Quantum free energy of a crystal with the half-Heusler structure at T = 1/8

An infinite crystal has lattice vectors (0, 2, 2), (2, 0, 2) and (2, 2, 0), with A of mass 3 at (0, 0, 0), B of mass 1 at (1, 1, 1) and C of mass 8 at (2, 2, 2). Each pair along a unit vector n has energy ½κ(n·(u − u′))² in its displacements, with κ = 2 at distance √3 and κ = 1 at distance 2. With ħ and Boltzmann's constant 1, bound W, the excess of the quantum over the classical free energy per mode.

Bounds are rounded outwards (lower ones down, upper ones up), and the gaps between them come from the printed numbers.

W is the mean of g = T ln(sinh y/y), y = 4√x, over the eigenvalues x = ω² of D, the matrix of force constants with each row divided by the mass of its site. As a sum of T ln(1 + x/ν²) over Matsubara frequencies ν, g(x) has derivatives of alternating sign. Since (a − b)² ≤ 2a² + 2b² for each spring, x is at most twice the highest ω² of one atom with the rest clamped, so x ≤ 32/3.

Site A has four springs of 2 to mass 1 and six springs of 1 to mass 8, so its own block of D has eigenvalues 14/9, 14/9, 14/9 and it adds to tr D² 3×(14/9)² + 4×4/3 + 6×1/24 = 1387/108.
Site B has four springs of 2 to mass 8 and four springs of 2 to mass 3, so its own block of D has eigenvalues 16/3, 16/3, 16/3 and it adds to tr D² 3×(16/3)² + 4×1/2 + 4×4/3 = 278/3.
Site C has four springs of 2 to mass 1 and six springs of 1 to mass 3, so its own block of D has eigenvalues 7/12, 7/12, 7/12 and it adds to tr D² 3×(7/12)² + 4×1/2 + 6×1/24 = 157/48.

For k = 0, 1, …, the moments mₖ = ⟨xᵏ⟩ begin 1, 269/108, 46993/3888, 9574721/139968, then about 399.653, 2352.75. The means of (32/3 − x)xᵏ begin 883/108, 56303/3888, 8470591/139968, then about 330.017, 1910.21. These means, and the rules and series below, use the unrounded moments.

A Gauss, Radau or Lobatto rule replaces the spectrum by a few weighted nodes with the same moments up to order K, fixing none, one or both ends of x's range as nodes. The others are the roots of a polynomial that is orthogonal under the weight which vanishes at those ends. The rule integrates a Hermite interpolant of g, whose remainder has one sign, so rules with a node at 0 give lower bounds and the others upper bounds.
K = 1: Lobatto gives (883/1152) g(0) + (269/1152) g(32/3), so W ≥ 0.286.
   Gauss gives g(269/108), so W ≤ 0.473.
K = 2: Radau gives 0.4867 g(0) + 0.5133 g(4.853), so W ≥ 0.381.
   Radau gives 0.9191 g(1.771) + 0.08089 g(32/3) ≈ 0.340 + 0.099, so W ≤ 0.439.
K = 3: Lobatto gives 0.4416 g(0) + 0.53412 g(4.179) + 0.024244 g(32/3) ≈ 0 + 0.359 + 0.030, so W ≥ 0.389.
   Gauss, from the roots of 7410744x² − 48249138x + 30604825, gives 0.6503 g(0.7122) + 0.3497 g(5.798) ≈ 0.119 + 0.292, so W ≤ 0.411.
K = 4: Radau, from the roots of x² − 6.94067x + 6.21629, gives 0.16337 g(0) + 0.50379 g(1.0564) + 0.33284 g(5.8842) ≈ 0 + 0.1262 + 0.2803, so W ≥ 0.4065.
   Radau, from the roots of x² − 6.39042x + 3.91675, gives 0.64214 g(0.68670) + 0.3561 g(5.704) + 0.001747 g(32/3) ≈ 0.11413 + 0.29392 + 0.00214, so W ≤ 0.4102.

Gaps are relative to the last row's midpoint, W ≈ 0.408, and some odd K are skipped.
K | W ≥ | W ≤ | gap/W
5 | 0.4068 | 0.4083 | 0.37%
6 | 0.40740 | 0.40812 | 0.18%
7 | 0.40754 | 0.40795 | 0.10%
8 | 0.407866 | 0.407935 | 0.017%
10 | 0.407888 | 0.407900 | 0.0029%
12 | 0.4078929 | 0.4078962 | 0.00081%
These rules and 12 exact moments took 1 s. The Wigner–Kirkwood series begins with about 0.8302 − 2.149 + 12.35 − 86.61 ≈ −75.58, with growing terms. Over a range of T, K = 8 gives:
T | W ≥ | W ≤
1/2 | 0.182450 | 0.182451
1/4 | 0.293461 | 0.293463
1/8 | 0.407866 | 0.407935
1/16 | 0.50346 | 0.50409
1/32 | 0.5719 | 0.5736

Doubling the mass of every A changes the moments to 1, 241/108, 42229/3888, 8439823/139968, 1714322197/5038848, …, and K = 12 then gives 0.3654755 ≤ W′ ≤ 0.3654763. The reduced isotopic partition-function ratio r per A has ln r = 9(W − W′)/T, so 3.05399 ≤ ln r ≤ 3.05430, where Bigeleisen and Mayer's first-order formula gives 6.22.